Density-matrix bounds for H₂PO⁻ as its P–H bonds stretch, (4e, 4o)

The model geometry is Cs, with these bond lengths in Å: P–O 1.54; each P–H 1.51. Angles: H1–P–H2 84°, H1–P–O 109°. From there P–H1 and P–H2 are set to r = 1.3, 1.51, 1.8, 2.2, 2.6, 3 and 3.8 Å, the pieces moving rigidly. At each point H is the Coulomb Hamiltonian of 4 electrons in the 4 natural orbitals of a ¹A′ CASSCF/def2-SVP solution, with 11 inner orbitals (9 a′, 2 a″) kept full. This finite model is defined by its integrals in double precision, and its lower bounds say nothing about the continuum.

Orbitals at 1.51 Å (Cs labels; main atomic weights):
1 (a′): σ(P–H); H 1s 54%, P 3p 38%
2 (a″): σ(P–H); H 1s 63%, P 3p 31%
3 (a′): σ*(P–H); H 1s 43%, P 3p 33%
4 (a″): σ*(P–H); P 3p 49%, H 1s 36%

E(r) is H's lowest singlet eigenvalue, in millihartree (mEh) from −416.561 hartree. The correlation energy will mean its depth below the restricted Hartree–Fock solution of H that is reached from Φ, the closed-shell determinant of these orbitals with most weight in that state. How do the lower bounds hold up along this path, and do MP2 or coupled cluster fall below them?

Energy bounds are rounded outwards (lower ones down, upper ones up), and MP2, CCSD and CCSD(T) energies towards E. The bounds' gaps, and the percentages that follow, come from the printed numbers, and are rounded up where marked ≤.

⟨H⟩ is linear in the one- and two-electron density matrices (the moments), so its minimum under conditions that every state obeys is a lower bound, here certified in interval arithmetic. The minimizing moments are called the optimum. With annihilators a, occupations n = a†a and their total N, ⟨B†B⟩ ≥ 0 for any linear combination B of monomials aa (D), a†a† (Q) or a†a (G). For aaa (T1) or a†aa (T2), the three-electron terms cancel in ⟨B†B + BB†⟩ ≥ 0. The moments are spin-invariant, and obey the sum rules ⟨X(N − 4)⟩ = ⟨XS_z⟩ = 0 for X = 1 or a†a.

Full CI gives the trial state Ψ (¹A′), which is numerically exact, so the gaps below are the lower bounds' own slack.
r | natural occupations | weight of Φ | correlation energy | E ≤
1.3 Å | 1.99 1.98 0.01 0.01 | 0.99 | 23.3 | 1.322
1.51 Å | 1.98 1.97 0.02 0.02 | 0.98 | 30.7 | −30.561
1.8 Å | 1.95 1.95 0.05 0.05 | 0.95 | 43.1 | −5.826
2.2 Å | 1.89 1.89 0.11 0.11 | 0.89 | 64.9 | 49.186
2.6 Å | 1.81 1.80 0.20 0.19 | 0.81 | 90.8 | 95.078
3 Å | 1.70 1.69 0.32 0.30 | 0.71 | 121 | 128.623
3.8 Å | 1.38 1.37 0.63 0.62 | 0.45 | 196 | 163.811

Lower bounds, with each gap as a share of the correlation energy:
r | DQ | DQG | DQG+T1 | DQG+T1+T2
1.3 Å | −10.68 (52%) | 0.758 (2.4%) | 1.317 (0.021%) | 1.321 (≤ 0.0043%)
1.51 Å | −47.59 (55%) | −31.109 (1.8%) | −30.575 (0.046%) | −30.562 (≤ 0.0033%)
1.8 Å | −29.8 (56%) | −6.451 (1.5%) | −5.877 (0.12%) | −5.828 (≤ 0.0047%)
2.2 Å | 10.7 (59%) | 48.205 (1.5%) | 48.922 (0.41%) | 49.155 (0.048%)
2.6 Å | 36.4 (65%) | 93.449 (1.8%) | 94.283 (0.88%) | 94.967 (0.12%)
3 Å | 39.0 (74%) | 125.70 (2.4%) | 127.061 (1.3%) | 128.306 (0.26%)
3.8 Å | −4.2 (86%) | 159.58 (2.2%) | 162.457 (0.69%) | 163.326 (0.25%)
mean seconds | 0.03 | 0.06 | 0.08 | 0.2

Next is the DQG optimum, uncertified. An eigenvalue is the least value of a condition's mean square over B with coefficients of norm 1 (– if above −10⁻⁵).
r | DQG gap | largest difference from Ψ's occupations | T1 eigenvalue | T2 eigenvalue | gap closed by T1
1.3 Å | 0.564 | 0.0012 | −0.00095 | −0.0017 | 99.1%
1.51 Å | 0.548 | 0.0018 | −0.0015 | −0.0027 | 97%
1.8 Å | 0.625 | 0.0030 | −0.0031 | −0.0054 | 92%
2.2 Å | 0.981 | 0.0043 | −0.0080 | −0.014 | 73%
2.6 Å | 1.629 | 0.0064 | −0.012 | −0.021 | 51%
3 Å | 2.923 | 0.013 | −0.015 | −0.027 | 47%
3.8 Å | 4.231 | 0.028 | −0.053 | −0.092 | 68%

At 1.51 Å, Ψ has the leading weights |2200⟩ 0.976, |1111⟩ 0.011, |2002⟩ 0.0047 (digits are occupations of that point's natural orbitals, in order). The DQG optimum violates T1, for example on orbitals 2 [σ(P–H)] and 3, 4 [σ*(P–H)]. Take B₁ = a₃↓a₃↑a₂↑ and B₂ = a₄↓a₄↑a₂↑ (braces are anticommutators).
rounded mean of | Ψ | DQG
{B₁†, B₁} = n₂↑n₃↑n₃↓ + (1−n₂↑)(1−n₃↑)(1−n₃↓) = 1 − n₂↑ − n₃↑ − n₃↓ + n₂↑n₃↑ + n₂↑n₃↓ + n₃↑n₃↓ | 0.0084 | 0.0107
{B₂†, B₂} = n₂↑n₄↑n₄↓ + (1−n₂↑)(1−n₄↑)(1−n₄↓) | 0.0043 | 0.0037
{B₁†, B₂} = [n₂↑ + (1−n₂↑)]a†₃↑a†₃↓a₄↓a₄↑ = a†₃↑a†₃↓a₄↓a₄↑ | 0.0060 | 0.0073
In the last column the cross term's size exceeds the Cauchy–Schwarz limit √(0.0107×0.0037) = 0.0063. For B = B₁ − 2B₂, ⟨B†B + BB†⟩ = 0.0107 + 4×0.0037 − 4×0.0073 = −0.0037, against 0.0016 in Ψ. Alone, this 2×2 block gives E ≥ −30.866, closing 44% of the gap.

That optimum also violates T2, for example on orbitals 1, 2 [σ(P–H)] and 3, 4 [σ*(P–H)]. Take B₁ = a†₁↓a₃↓a₂↑ and B₂ = a†₂↓a₄↓a₂↑.
rounded mean of | Ψ | DQG
{B₁†, B₁} = (1−n₁↓)n₂↑n₃↓ + n₁↓(1−n₂↑)(1−n₃↓) = n₁↓ − n₁↓n₂↑ − n₁↓n₃↓ + n₂↑n₃↓ | 0.0085 | 0.0107
{B₂†, B₂} = n₂↑(1−n₂↓)n₄↓ + (1−n₂↑)n₂↓(1−n₄↓) | 0.0058 | 0.0037
{B₁†, B₂} = −[n₂↑ + (1−n₂↑)]a†₂↓a†₃↓a₄↓a₁↓ = −a†₂↓a†₃↓a₄↓a₁↓ | −0.0070 | −0.0072
In the last column the cross term's size exceeds the Cauchy–Schwarz limit √(0.0107×0.0037) = 0.0063. For B = B₁ + 2B₂, ⟨B†B + BB†⟩ = 0.0107 + 4×0.0037 − 4×0.0072 = −0.0033, against 0.0037 in Ψ. Alone, this 2×2 block gives E ≥ −30.962, closing 27% of the gap.

At 3.8 Å, where the DQG gap is largest in mEh, Ψ has the leading weights |2200⟩ 0.447, |1111⟩ 0.211, |2020⟩ 0.130. The DQG optimum violates T1, for example on orbitals 1, 2 [σ(P–H)] and 4 [mixed]. Take B₁ = a₄↑a₂↓a₂↑ and B₂ = a₄↑a₁↓a₁↑.
rounded mean of | Ψ | DQG
{B₁†, B₁} = n₂↑n₂↓n₄↑ + (1−n₂↑)(1−n₂↓)(1−n₄↑) = 1 − n₂↑ − n₂↓ − n₄↑ + n₂↑n₂↓ + n₂↑n₄↑ + n₂↓n₄↑ | 0.255 | 0.216
{B₂†, B₂} = n₁↑n₁↓n₄↑ + (1−n₁↑)(1−n₁↓)(1−n₄↑) | 0.013 | 0.000
{B₁†, B₂} = [n₄↑ + (1−n₄↑)]a†₂↑a†₂↓a₁↓a₁↑ = a†₂↑a†₂↓a₁↓a₁↑ | 0.057 | 0.093
In the last column B₂ has a mean square of about zero, which by Cauchy–Schwarz leaves no room for such a cross term. For B = B₁ − 2B₂, ⟨B†B + BB†⟩ = 0.216 + 4×0.000 − 4×0.093 = −0.156, against 0.079 in Ψ. Alone, this 2×2 block gives E ≥ 160.00, closing 9.9% of the gap.

MP2, CCSD (iterated from the CISD amplitudes) and CCSD(T) are floating-point values for the same H, on the restricted Hartree–Fock solution that Φ relaxes to. A value below a lower bound is marked with the first rung that shows it. A ? means that the printed bounds do not decide. Unmarked values lie above E.
r | HOMO–LUMO gap (hartree) | MP2 | CCSD | CCSD(T)
1.3 Å | 1.16 | 8.8 | 1.325 | 1.322 ?
1.51 Å | 0.94 | −19.6 | −30.548 | −30.559
1.8 Å | 0.70 | 11.5 | −5.789 | −5.827 ?
2.2 Å | 0.49 | 77.6 | 49.189 | 49.069 < DQG+T1+T2
2.6 Å | 0.38 | 135.6 | 94.70 < DQG+T1+T2 | 94.44 < DQG+T1+T2
3 Å | 0.30 | 180.9 | 126.96 < DQG+T1 | 126.6 < DQG+T1
3.8 Å | 0.20 | 230.1 | 151.1 < DQG | 152.1 < DQG
CCSD(T) is below this H's exact energy at 2.2 Å, 2.6 Å, 3 Å and 3.8 Å, at 3.8 Å by at least 163.326 − 152.1 = 11.226 mEh (5.7% of the correlation energy). CCSD is below this H's exact energy at 2.6 Å, 3 Å and 3.8 Å, at 3.8 Å by at least 163.326 − 151.1 = 12.226 mEh (6.2% of the correlation energy).

One point's lower bound and another's upper bound enclose E(3.8 Å) − E(1.51 Å), which the trial energies put at 194.372.
conditions | at least | at most | width over that
DQG | 159.58 − (−30.561) = 190.141 | 163.811 − (−31.109) = 194.92 | 2.5%
DQG+T1 | 162.457 − (−30.561) = 193.018 | 163.811 − (−30.575) = 194.386 | 0.70%
DQG+T1+T2 | 163.326 − (−30.561) = 193.887 | 163.811 − (−30.562) = 194.373 | 0.25%
DQ proves that 1.51 Å is the lowest of these points in this orbital space.